Ground state of 23 particles with the inverse-cube repulsion 1/r³ in a 3D harmonic trap

23 identical classical particles move in 3 dimensions, each with the energy U = ρ²/2 at distance ρ from the centre. Each of the 253 pairs adds v = 1/r³, with r the straight-line distance. Enclose the lowest energy E₀ over all configurations.

Bounds are rounded outwards (lower ones down, upper ones up). Gaps come from the printed bounds.

The tangent in r² at r = 2.34 gives v ≥ 0.19511 − 0.021381r² (rounded outwards). As Σ_pairs r² ≤ 23 Σρ², each particle is left with U − 0.491763ρ² ≥ 0, and E₀ ≥ 49.3.

The best of 600 numerical descents (point group D3h), with its particles grouped by ρ, and with distances and energies from the unrounded positions:
particles | ρ | nearest r | ΣU | Σv within
3 | 0.781 | 1.353 | 0.92 | 1.21
20 | 1.82 to 2.05 | 1.47 to 1.51 | 39.37 | 16.97
Pairs between rows add 8.68. The total, verified and rounded up, gives E₀ ≤ 67.15.

Let K(x, x′) = Σ_m K_m(ρ, ρ′) P_m(cos γ), with Legendre polynomials of the angle γ at the centre. If each K_m is a positive semidefinite form in a few functions of ρ, then Σ_ij K, with i = j included, is a sum of squares. Subtracting it and sharing the one-body terms among the pairs gives E₀ ≥ 253 min [v − 2K(x, x′) + W(x) + W(x′)] with W = [U − K(x, x)]/22. With functions adapted to the trial configuration above, a semidefinite program picks K at sampled positions, and the minimum is then bounded rigorously on small cells, and far out by the growth of U. Its dual, the relaxed optimum, is a pair distribution that no configuration need have. The table gives its (uncertified) particle count and mean ρ in zones cut midway between the rows above. Gaps are relative to 23a|v′(a)| = 20.9, with a = 1.49 the median nearest distance.
functions for m = 0, 1, … | relaxed optimum | lower bound | gap | seconds
3 1 1 1 | 6.81 at 1.18, 16.19 at 1.75 | 55.1 | 58% | 6.4
4 2 2 1 1 1 | 1.1 at 0.4, 21.9 at 1.81 | 63.29 | 18% | 7.7
5 3 2 2 2 1 1 | 2.79 at 0.74, 20.21 at 1.94 | 66.01 | 5.5% | 7.7
6 4 3 3 2 2 2 1 1 1 | 3.11 at 0.81, 19.89 at 1.98 | 66.83 | 1.5% | 9.0
6 5 4 4 3 3 2 2 2 1 1 1 1 | 2.96 at 0.79, 20.04 at 1.98 | 66.90 | 1.2% | 7.4

A harmonic costs nothing on a thin shell where its own sum vanishes. On the trial's largest row, the unrounded angles give Σ_ij P_m(cos γ) = 0, 0.03, 0.38, 0.49, 0.16, 4.21, 7.36, 111.78, 9.26, 6.52, 4.4, 7.94 for m = 1 to 12. Of the best kernel's gap of 0.25 (with shares from unrounded values), 34% is the trial's Σ_ij K, led by m = 6 (17%), m = 4 (7%) and m = 7 (6%). Passing from sampled positions to whole cells loses 11%, and the rest is pairs above the minimum.

The number n of particles with ρ < 1.3125 is 3 in the trial and 2.96 in the best kernel's relaxed optimum. Once n is fixed, pairs with two, one or no particles there can have separate minima. For n = 3 a new kernel gives 3 × 0.27153 + 60 × 0.26441 + 190 × 0.26441 ≥ 66.91. One more kernel is made for n = 0 to 2 together and one for n = 4 to 23 together (22 s in all), and each n takes the best bound from any kernel, the earlier ones included:
n | E, at least
0 | 67.18
1 | 67.09
2 | 66.97
3 | 66.91
4 | 66.96
5 | 67.04
6 | 67.13
7 to 23 | 67.22
Bounds above 67.15 rule out all but n = 1 to 6 for a ground state. In all, 66.91 ≤ E₀ ≤ 67.15, a gap of 1.1% against the tangent's 85%.